A two-dimensional exciton moving across a magnetic field

An electron and a hole with mass ratio m_h/m_e = 1.5 have pseudomomentum K = 1 across a field B = 1, which puts their guiding centres K/B = 1 apart. In units with reduced mass and Coulomb coupling 1, their relative motion has H = ½(p + A)² + 0.12(x − 1)² + 0.12y² − 1/r, with A = (−0.1y, 0.1x). Enclose E, the lowest level, in the 2D continuum.

Bounds, including intermediate ones, are rounded outwards (lower ones down, upper ones up), and each ε up to which W ≥ 0 is proved is rounded down. Gaps and percentages come from the printed numbers.

Expanded, H = H₀ − 1/r with H₀ = ½p² + 0.125r² − 0.24x + 0.1L_z + 0.12. Its normal modes have Ω⁴ − 0.52Ω² + 0.0576 = 0, or Ω = 0.4 and 0.6. So its spectrum starts at E₀ = 0.5.

By the diamagnetic inequality, 0.49(p + A)² − 1/r ≥ −2/0.98. The rest of H is at least 0.069, so E ≥ −1.972. Giving 0.45p² to the attraction puts its level n = 1/2 at −2/0.9. Then H₀ − 0.45p² has Ω⁴ − 0.07Ω² + 0.000225 = 0, or Ω = 0.05811 and 0.2581; and a classical minimum of −0.072, so it's at least 0.086. Together, E ≥ −2.137. From above, the trial function e^(−λr) with n, m = 1/2, 0 has ⟨H⟩ = 0.5λ² − 2λ + 0.12 + 0.1875/λ², and λ = 2 gives E ≤ −1.833.

To prove E ≥ ε, show that H − ε has no negative eigenvalue. For a share t of the kinetic energy, write H − ε = [t(p² + λ²)/2 − 1/r] + W. The bracket is diagonal in the Sturmians, which are Coulomb functions with the common exponent λ and ⟨1/r⟩ = 1. Its entries are tλn − 1, with n = radial nodes + |m| + ½, so only the first few are negative. If W ≥ 0, then W ≥ WP(PWP)⁻¹PW for any projector P (Aronszajn), and with P on a few Sturmians that leaves a finite matrix. For one function φ, with w = ⟨s, Wφ⟩ on each Sturmian s, the determinant changes sign, so that one negative eigenvalue is lifted, if ⟨φ, Wφ⟩ + Σw²/(tλn − 1) < 0. Sturmians left out of a table have w = 0.

Take t = 0.83, λ = 2.2 and ε = −1.842. Then H₀ − 0.415p² has Ω⁴ − 0.105Ω² + 0.00105625 = 0, or Ω = 0.106155 and 0.306155; and a classical minimum of −0.0306462, so it's at least 0.17550. That is at least ε + tλ²/2 = 0.1666, so W ≥ 0. For the single Sturmian φ with n, m = 1/2, 0, which L_z annihilates,
  Wφ = [0.187/r − 0.458 + 0.125r² − 0.24x]φ.
The table has each operator's element between s and φ at λ = 1. By scaling, w is their sum with the weights −0.458/2.2 ≈ −0.208182, 0.125/2.2³ ≈ 0.0117393 and −0.24/2.2² ≈ −0.0495868, plus 0.187 for s = φ.
s (n, m) | overlap | r² | x | w | tλn − 1 | w²/(tλn − 1)
1/2, 0 | 1/2 | 3/4 | 0 | 0.091713 | −0.087 | −0.096681
3/2, 0 | −1/2 | −9/4 | 0 | 0.077678 | 1.739 | 0.0034697
3/2, 1 | 0 | 0 | 3√2/8 | −0.026297 | 1.739 | 3.98e-4
3/2, −1 | 0 | 0 | 3√2/8 | −0.026297 | 1.739 | 3.98e-4
5/2, 0 | 0 | 9/4 | 0 | 0.026413 | 3.565 | 1.96e-4
5/2, 1 | 0 | 0 | −√6/8 | 0.015183 | 3.565 | 6.47e-5
5/2, −1 | 0 | 0 | −√6/8 | 0.015183 | 3.565 | 6.47e-5
7/2, 0 | 0 | −3/4 | 0 | −0.0088045 | 5.391 | 1.44e-5
The last column and ⟨φ, Wφ⟩ = 0.091713 add up to −3.6e-4 < 0. That lifts the bracket's only negative entry, so E ≥ −1.842.

Now P takes all Sturmians with n ≤ N. The upper bound is Rayleigh–Ritz's in the same shells, with its own λ, and both are checked in interval arithmetic.
N | functions | λ | t | lower | upper | gap/binding | seconds, given λ
1/2 | 1 | 2.1 | 0.88 | −1.83991 | −1.8331 | 0.0029 | 0.02
3/2 | 4 | 1.8 | 0.94 | −1.839143 | −1.83885 | 1.3e-4 | 0.02
5/2 | 9 | 2 | 0.92 | −1.839093 | −1.839014 | 3.4e-5 | 0.01
9/2 | 25 | 2 | 0.92 | −1.83907479 | −1.83907387 | 3.9e-7 | 0.02
The binding energy obeys 2.33907387 ≤ E₀ − E ≤ 2.33907479, and relative gaps use its lower end. The earlier lower bounds fall short of the best upper one by 5.7% (diamagnetic inequality), 13% (shared kinetic energy) and 0.13% (one-function projection).

Perturbation theory from −2 adds 0.166875 at first order, and −0.002426 (|m| = 0) and −0.004725 (|m| = 1) at second order. Its total, −1.84028, is below the best lower bound by 0.052% of the binding energy.

At N = 5/2 and λ = 2, a small t leaves more Sturmians with tλn < 1, and a large t makes W ≥ 0 fail sooner:
t | 1/(tλ) | W ≥ 0 is proved up to ε = | lower
0.09 | 5.56 | 0.296 | none found
0.2 | 2.50 | 0.045 | −1.8401
0.5 | 1.00 | −0.652 | −1.83920
0.92 | 0.543 | −1.809 | −1.839093
0.93 | 0.538 | −1.8766 | −1.8766

The best Ritz function's moments (uncertified), with the first trial's in brackets, are ⟨1/r⟩ ≈ 4.07 (4.00), ⟨x²⟩ ≈ 0.176 (0.188), ⟨y²⟩ ≈ 0.173 (0.188), ⟨x⟩ ≈ 0.0329 (0) and ⟨L_z⟩ ≈ −1.42e-4 (0). The weights of abs(m) = 0, 1 and 2 are 0.9983, 0.0016 and 4.1e-6.

Varying K/B, which leaves E₀ the same:
K/B | binding at least | at most
0.1 | 2.4539 | 2.4540
0.6 | 2.4133 | 2.4134
1 | 2.3390 | 2.3391
1.3 | 2.2590 | 2.2591

The lowest level of H + gx is concave in g, and its slope is the mean ⟨x⟩. So the chords between lower bounds at ±g and E ≤ −1.83907387 enclose that mean.
g | lower at g | lower at −g | mean ≥ | ≤
0.07 | −1.83711657 | −1.84172595 | 0.0279 | 0.0379
0.007 | −1.83884811 | −1.83930840 | 0.0322 | 0.0336
0.0007 | −1.83905181 | −1.83909784 | 0.0315 | 0.0343
The exciton's velocity is dE/dK = 0.24·(1 − ⟨x⟩), so 0.23193 ≤ dE/dK ≤ 0.23228, against 0.24 without the field.